Effective mass along ∇y from the ground state's density, in a base-centred monoclinic lattice with space group C2/c

In the infinite continuum, H = −∇² + (∇²√ρ)/√ρ has ground state √ρ, where

ρ = 1 + 0.4 C₁ − 0.6 C₂
C₁ = cos x cos y
C₂ = sin(x + z) sin y

The coordinates are the phases of the reciprocal basis vectors, in which ∇² = ∂x² + 0.5∂x∂z + 1.25∂y² + 1.5∂z². For small k along ∇y the lowest band is φ|k|². Bound φ = m/m*, which is also a mean-field condensate's superfluid fraction at this density.

Bounds are rounded outwards (lower ones down, upper ones up). Percentages come from the printed numbers.

For periodic u, the state √ρ exp(iκ(y + u)) has energy κ²J, where J = ⟨ρ|∇(y + u)|²⟩ is a mean over the cell. The best u is exact to order κ², so φ = min J/1.25. Subdividing the cell proves 0.27 ≤ ρ ≤ 1.73, so φ ≥ 0.27. By Cauchy–Schwarz, any conserved current also gives a lower bound. A uniform one gives φ ≥ 1/⟨1/ρ⟩ ≥ 0.84, and straight streamlines (Leggett) the mean of each line's harmonic mean, φ ≥ 0.85. At fixed y, ρ averages to 1, so no u(y) improves on φ ≤ 1.

Any u has a residual r = ∇·ρ∇(y + u), and correcting it would lower J by exactly ⟨r (−∇·ρ∇)⁻¹ r⟩. Replacing ρ there by its extremes puts the minimum between J − R/0.27 and J − R/1.73, where R = ⟨r (−∇²)⁻¹ r⟩. These nine waves are needed, with −∇²f = tf:

wave | t | mean square
f₁ = cos x sin y | 2.25 | 1/4
f₂ = sin(x + z) cos y | 4.25 | 1/4
f₃ = sin z | 1.5 | 1/2
f₄ = sin 2y | 5 | 1/2
f₅ = sin(2x + z) | 6.5 | 1/2
f₆ = cos 2y sin z | 6.5 | 1/4
f₇ = cos 2x sin 2y | 9 | 1/4
f₈ = sin(2x + z) cos 2y | 11.5 | 1/4
f₉ = cos(2x + 2z) sin 2y | 17 | 1/4

∇y·∇C₁ = −1.25 f₁ and ∇y·∇C₂ = 1.25 f₂. So u = 0 has r = −0.5 f₁ − 0.75 f₂ and R = 0.5²×(1/4)/2.25 + 0.75²×(1/4)/4.25 ≈ 0.06087, giving 0.819 ≤ φ ≤ 0.972, which gains nothing from below. Next vary u in f₁ and f₂.

−∇·(C₁∇f₁) = (5/8) f₄ + (9/8) f₇
−∇·(C₂∇f₁) = −(1/16) f₃ + (9/16) f₅ − (9/16) f₆ − (19/16) f₈
−∇·(C₁∇f₂) = (7/16) f₃ + (17/16) f₅ + (17/16) f₆ + (27/16) f₈
−∇·(C₂∇f₂) = (5/8) f₄ − (17/8) f₉

With coefficients c₁ and c₂, J = 1.25 + 0.25 c₁ + 0.375 c₂ + 0.5625 c₁² + 1.0625 c₂². Near its minimum, u = −0.22 f₁ − 0.18 f₂ has J ≈ 1.18915 and
r = −0.005 f₁ + 0.015 f₂ + 0.03975 f₃ − 0.0125 f₄ + 0.00225 f₅ + 0.15075 f₆ + 0.099 f₇ + 0.27825 f₈ + 0.2295 f₉.
Then R ≈ 0.00416 (its largest parts being 40% from f₈, 21% from f₆ and 19% from f₉), so 0.938 ≤ φ ≤ 0.950. The best u has the symmetry of ∇y·∇ρ, and all such waves up to a cutoff give:

symmetrized waves in u | J/1.25 ≤ | φ ≥ | φ ≤ | width/(1 − φ) | time
4 with t ≤ 4.25 | 0.9509 | 0.9400 | 0.9492 | 18% | 5 ms
9 with t ≤ 7.25 | 0.9502 | 0.9416 | 0.9489 | 14% | 0.8 ms
21 with t ≤ 13.25 | 0.9484 | 0.9453 | 0.9480 | 5.1% | 0.8 ms
47 with t ≤ 24 | 0.94759 | 0.94713 | 0.94752 | 0.74% | 1 ms
104 with t ≤ 40.25 | 0.947457 | 0.947396 | 0.947448 | 0.099% | 6 ms
229 with t ≤ 69.25 | 0.9474376 | 0.9474327 | 0.9474369 | 0.0080% | 9 ms
510 with t ≤ 118.25 | 0.94743589 | 0.94743576 | 0.94743587 | 0.00021% | 26 ms

So 1.05548040 ≤ m*/m ≤ 1.05548054. Second order in ρ − 1 gives 1 − 0.06087/1.25, which is provably too high, by about 7.4% of 1 − φ. Along ∇x, φ lies in [0.9449, 0.9450], so that direction is heavier. Along ∇z, φ lies in [0.9522, 0.9523], so that direction is lighter.

Changing the modulation gives:

ρ | second order | certified φ
1 + 0.2 C₁ − 0.3 C₂ | 0.9878 | [0.9876, 0.9877]
1 − 0.6 C₂ | 0.9735 | [0.9724, 0.9725]
1 + 0.4 C₁ | 0.9778 | [0.9772, 0.9773]